Anderson's cluster bound for the Ising model in a tilted field on the infinite pyrochlore lattice

Each site is bonded to its six nearest neighbours. With Pauli matrices, H = Σ J ZᵢZⱼ − Σ h Xᵢ − Σ b Zᵢ. Enclose the ground-state energy per site, e₀, for
  (a) J = −1; h = 3; b = 1
  (b) J = −1; h = 8; b = 2

Bounds are rounded outwards (lower ones down, upper ones up). Percentages come from the rounded numbers as printed.

(a) The lattice contains a tetrahedron, with bonds 1–2, 1–3, 1–4, 2–3, 2–4, 3–4. Let K be the same model on this cluster, with J = −2; h = 3; b = 1. Its couplings total ΣJ = −12, Σh = 12, Σb = 4, which is what H has for 4 sites, counting half of each bond at a site. The lattice's symmetries reach every site and every bond, so all copies of K add up to a multiple of H. Hence e₀ is at least K's lowest level divided by that number of sites.

No off-diagonal element is positive, so by Perron–Frobenius some ground state is nonnegative and has every symmetry. Up to the site permutations (1 2 3 4) and (1 2), the amplitudes (with their weights) are ψ₁ on ↑↑↑↑ (1), ψ₂ on ↓↑↑↑ (4), ψ₃ on ↓↓↑↑ (6), ψ₄ on ↓↓↓↑ (4), ψ₅ on ↓↓↓↓ (1). The weight w counts the configurations that share an amplitude. K is symmetric for the squared norm Σ wψ², and ⟨K⟩ = Σ wψ(Kψ)/Σ wψ². On the amplitudes, K acts as
  (Kψ)₁ = −16ψ₁ − 12ψ₂
  (Kψ)₂ = −3ψ₁ − 2ψ₂ − 9ψ₃
  (Kψ)₃ = −6ψ₂ + 4ψ₃ − 6ψ₄
  (Kψ)₄ = −9ψ₃ + 2ψ₄ − 3ψ₅
  (Kψ)₅ = −12ψ₄ − 8ψ₅
For any positive ψ, the lowest level is a weighted average of the entry-by-entry ratios Kψ/ψ, as the overlap of ψ with that nonnegative ground state shows. So the least ratio is a lower bound (Barta). ψ = (68, 15, 5, 3, 4) gives Kψ = (−1268, −279, −88, −51, −68), so e₀ ≥ (−317/17)/4 = −317/68 ≥ −4.6618.

For an upper bound, give every site the unnormalized amplitudes (9, 2) on ↑, ↓, with ⟨Z⟩ = 77/85 and ⟨X⟩ = 36/85. With 3 bonds per site, e₀ ≤ −3·(77/85)·(77/85) − 3·(36/85) − 77/85 ≤ −4.6383.

Hence −4.6618 ≤ e₀ ≤ −4.6383, a gap of 0.51% of the trial energy's depth below the spectrum's mean (at 0).

(b) The lattice contains a tetrahedron, with bonds 1–2, 1–3, 1–4, 2–3, 2–4, 3–4. Let K be the same model on this cluster, with J = −1; h = 4; b = 1. Its couplings total ΣJ = −6, Σh = 16, Σb = 4, which is what H has for 2 sites.

Now
  (Kψ)₁ = −10ψ₁ − 16ψ₂
  (Kψ)₂ = −4ψ₁ − 2ψ₂ − 12ψ₃
  (Kψ)₃ = −8ψ₂ + 2ψ₃ − 8ψ₄
  (Kψ)₄ = −12ψ₃ + 2ψ₄ − 4ψ₅
  (Kψ)₅ = −16ψ₄ − 2ψ₅
ψ = (95, 45, 27, 21, 22) gives Kψ = (−1670, −794, −474, −370, −380), so e₀ ≥ (−794/45)/2 = −397/45 ≥ −8.8223.

For an upper bound, give every site the unnormalized amplitudes (7, 4) on ↑, ↓, with ⟨Z⟩ = 33/65 and ⟨X⟩ = 56/65. With 3 bonds per site, e₀ ≤ −3·(33/65)·(33/65) − 8·(56/65) − 2·(33/65) ≤ −8.6809.

Hence −8.8223 ≤ e₀ ≤ −8.6809, a gap of 1.6% of the trial energy's depth below the spectrum's mean (at 0).